Bounds on the magnetization curve of the spin-1/2 Heisenberg antiferromagnet on the doubled hexagonal close-packed lattice, J = (1, 1, 1)

Spins 1/2 sit on the infinite doubled hexagonal close-packed lattice (two copies, or layers, joined site by site). Its 3D cell has four sites (A1 to A4), and A1(1,0,0) is A1 shifted by (1,0,0) cells. Each cell's 26 bonds form three symmetry classes:
class 1, J₁ = 1: A1–A1(1,0,0), A1–A1(0,1,0), A1–A1(1,1,0), A2–A2(1,0,0), A2–A2(0,1,0), A2–A2(1,1,0), A3–A3(1,0,0), A3–A3(0,1,0), A3–A3(1,1,0), A4–A4(1,0,0), A4–A4(0,1,0), A4–A4(1,1,0) (in a layer, making sheets)
class 2, J₂ = 1: A1–A3, A1–A3(−1,0,0), A1–A3(0,1,0), A1–A3(0,0,−1), A1–A3(−1,0,−1), A1–A3(0,1,−1), A2–A4, A2–A4(−1,0,0), A2–A4(0,1,0), A2–A4(0,0,−1), A2–A4(−1,0,−1), A2–A4(0,1,−1) (in a layer, making separate nets)
class 3, J₃ = 1: A1–A2, A3–A4 (rungs, making dimers)
H = Σ J Sᵢ·Sⱼ − h Σ Sᶻᵢ counts each bond once, with ħ = 1. Bound the ground-state energy per site e at every h ≥ 0, and the field h* at which all spins become polarized.

Decimal bounds and ranges are rounded outwards (lower ends down, upper ends up). Gaps come from the rounded bounds.

Let c₁, c₂, c₃ be the mean of ⟨S·S⟩ over each class, and m that of ⟨Sᶻ⟩. Then e = 3c₁ + 3c₂ + (1/2)c₃ − hm. A piece with total spin T has Tᶻ ≤ T, so any rising line under its levels, plotted against T, is an operator inequality in Tᶻ. Averaged over the piece's symmetry copies, it holds for these means in any state. S₁, S₂, … are a piece's spins as listed, and a sum of spins shares its letter with its quantum number.

The bond A1–A1(1,0,0) has levels −3/4, 1/4 at T = 0, 1, so c₁ ≥ max[−3/4, 2m − 3/4].
The bond A1–A3 likewise gives c₂ ≥ max[−3/4, 2m − 3/4].
The bond A1–A2 likewise gives c₃ ≥ max[−3/4, 2m − 3/4].
(a) On the tetrahedron {A1, A3, A3(−1,0,0), A3(0,1,0)}, T = S₁+S₂+S₃+S₄ gives S₁·S₂ + S₁·S₃ + S₁·S₄ + S₂·S₃ + S₂·S₄ + S₃·S₄ = (1/2)T(T+1) − 3/2. Its lowest level for each T is −3/2, −1/2, 3/2 at T = 0, 1, 2, and Tᶻ averages to 4m. So
  3c₁ + 3c₂ ≥ max[−3/2, 4m − 3/2, 8m − 5/2].

Minimizing e under these, with c₁ ≤ 1/4, c₂ ≤ 1/4, c₃ ≤ 1/4 and |m| ≤ 1/2, gives a broken line:
h | optimal c₁, c₂, c₃ | optimal m | e ≥
0 to 5 | 1/4, −3/4, −3/4 | 0 | −15/8
5 to 9 | 1/12, −1/4, −1/4 | 1/4 | −5/8 − (1/4)h
above 9 | 1/4, 1/4, 1/4 | 1/2 | 13/8 − (1/2)h
As e is concave in h, and its slope is at least −1/2, only the corners need proof, each by a positive combination of the inequalities:
  h = 0: e = (1/2)c₃ + 3(c₁ + c₂) ≥ −3/8 − 3/2 = −15/8
  h = 5: e = (1/2)(c₃ − 2m) + (3c₁ + 3c₂ − 4m) ≥ −3/8 − 3/2 = −15/8
  h = 9: e = (1/2)(c₃ − 2m) + (3c₁ + 3c₂ − 8m) ≥ −3/8 − 5/2 = −23/8

Trial states give upper bounds. In the cone state the spins have azimuth 0° at A1, 180° at A2, 180° at A3, 0° at A4, advancing by 0°, 180° and 0° per cell along the axes, and one polar angle θ. So e ≤ −(5/8) sin²θ + (13/8) cos²θ − (1/2)h cos θ, which is least at cos θ = (1/9)h, up to 1.
State 1 has all spins up: c₁ = 1/4, c₂ = 1/4, c₃ = 1/4 and m = 1/2, so e ≤ 13/8 − (1/2)h.

The pieces are added one at a time below. Gaps are relative to 0.625, the size of the trial energy at h = 0. The last column is what the inequalities allow once e is at most the trial energy, before that is rounded.
h | e ≥ from bonds | with (a) | e ≤ | gap | m over its saturated value
0 | −4.875 | −1.875 | −0.625 (cone) | 200% | ≤ 0.50
2 | −4.875 | −1.875 | −0.736 (cone) | 182% | ≤ 0.62
4 | −4.875 | −1.875 | −1.069 (cone) | 129% | ≤ 0.73
6 | −4.875 | −2.125 | −1.625 (cone) | 80% | ≤ 0.84
8 | −4.875 | −2.625 | −2.402 (cone) | 36% | 0.35 to 0.95

Above h = 9 the lower bound equals the polarized state's energy, so h* ≤ 9. The cone is lower than that state up to h = 9. So h* = 9 exactly.